Quantum Max Cut on a graph with 7 vertices and 10 edges

On 7 qubits, hᵢⱼ = (1 − SWAPᵢⱼ)/2 projects on a singlet. Bound the top eigenvalue λ of Σ hᵢⱼ over the 10 edges 1–2, 2–3, 2–7, 3–4, 3–7, 4–5, 4–6, 5–6, 5–7, 6–7.

Bounds are rounded outwards (lower ones down, upper ones up). Percentages come from the printed bounds, and the share of λ that the matching achieves is rounded down.

Any state's score bounds λ from below. A maximum cut, {1,4,7} | {2,3,5,6}, misses 2–3, 5–6, and scores 8/2 as a product state. Singlets on the matching 2–3, 4–6, 5–7 leave 1/4 on the other edges, and score 3 + 7/4 = 4.75.

From above, a star of d edges has Σh ≤ (d+1)/2, so the positive parts of 2⟨h⟩ − 1 form a fractional matching. Its dual, yᵢ + yⱼ ≥ 1 with y = 1 on {2} and 1/2 on {3…7} (0 elsewhere), gives λ ≤ (10 + 3.5)/2 = 6.75.

Squares of Hermitian operators are nonnegative, and expand by h² = h and {hᵢⱼ, hᵢₖ} = (hᵢⱼ + hᵢₖ − hⱼₖ)/2.
  (7 − 6h₁₂ − 2(h₂₃ + h₂₇))² = 49 − 36h₁₂ − 16(h₂₃ + h₂₇) − 6(h₁₃ + h₁₇) − 2h₃₇, weight 3
  (2 − (h₃₄ + h₄₅ + h₄₆))² = 4 − 2(h₃₄ + h₄₅ + h₄₆) − 0.5(h₃₅ + h₃₆ + h₅₆), weight 63
  (2 − (h₃₇ + h₅₇ + h₆₇))² = 4 − 2(h₃₇ + h₅₇ + h₆₇) − 0.5(h₃₅ + h₃₆ + h₅₆), weight 21
  (3 − 2(h₂₃ + h₂₇ + h₃₇))² = 9 − 6(h₂₃ + h₂₇ + h₃₇), weight 13
  (3 − 2(h₅₆ + h₅₇ + h₆₇))² = 9 − 6(h₅₆ + h₅₇ + h₆₇), weight 14
The weighted sum is ≥ 0, with constant 3×49 + 63×4 + 21×4 + 13×9 + 14×9 = 726. Dropping non-edges, each coefficient of −h should reach 126:
  1–2: 3×36 = 108, short by 18
  2–3: 3×16 + 13×6 = 126
  2–7: 3×16 + 13×6 = 126
  3–4: 63×2 = 126
  3–7: 3×2 + 21×2 + 13×6 = 126
  4–5, 4–6: 63×2 = 126
  5–6: 63×0.5 + 21×0.5 + 14×6 = 126
  5–7, 6–7: 21×2 + 14×6 = 126
Since h ≤ 1, λ ≤ (726 + 18)/126 < 5.9048.

Diagonalization certifies 5.58578 ≤ λ ≤ 5.58579. Measured from the lower end, the stars are 21% off and these squares 5.7%. At level k of a hierarchy, a semidefinite program finds the best sum of squares of degree-k polynomials in Paulis or swaps:
  Pauli level 1 (16 moments): λ ≤ 7.2477, 30% off
  swap level 1 (81 moments): λ ≤ 5.6343, 0.87% off
  Pauli level 2 (81 moments): λ ≤ 5.5954, 0.17% off
  swap level 2 (141 moments, 0.7 s): λ ≤ 5.58579, <0.001% off

Uncertified ⟨h⟩ at swap level 1 (in brackets, the top eigenstate), for one edge of each symmetry class: 0.92 (0.95) on 1–2, 0.44 (0.42) on 2–3, 0.34 (0.29) on 2–7, 0.69 (0.64) on 3–4, 0.57 (0.58) on 3–7, 0.63 (0.67) on 4–5, 0.11 (0.00) on 5–6, 0.66 (0.69) on 5–7. The relaxation puts 4.056 on the 10 pairs within {3…7}, where a total spin ≥ 1/2 allows (5 − 1)(5 + 3)/8 = 4. That constraint alone gives 5.6203, closing 29% of the gap.

Total spin 7/2 scores 0. For each lower total spin S, the top eigenvalue, and its bound from swap level 1 with ⟨hS²⟩ = S(S+1)⟨h⟩ imposed:
  S = 5/2, irrep [6,1], dimension 7 − 1 = 6: 2.789; bound 2.789
  S = 3/2, irrep [5,2], dimension 21 − 7 = 14: 4.569; bound 4.606
  S = 1/2, irrep [4,3], dimension 35 − 21 = 14: 5.586; bound 5.608
Only S = 1/2 has a bound reaching λ.

By the printed squares alone, the matching achieves 4.75/5.9048 ≥ 80.4% of λ.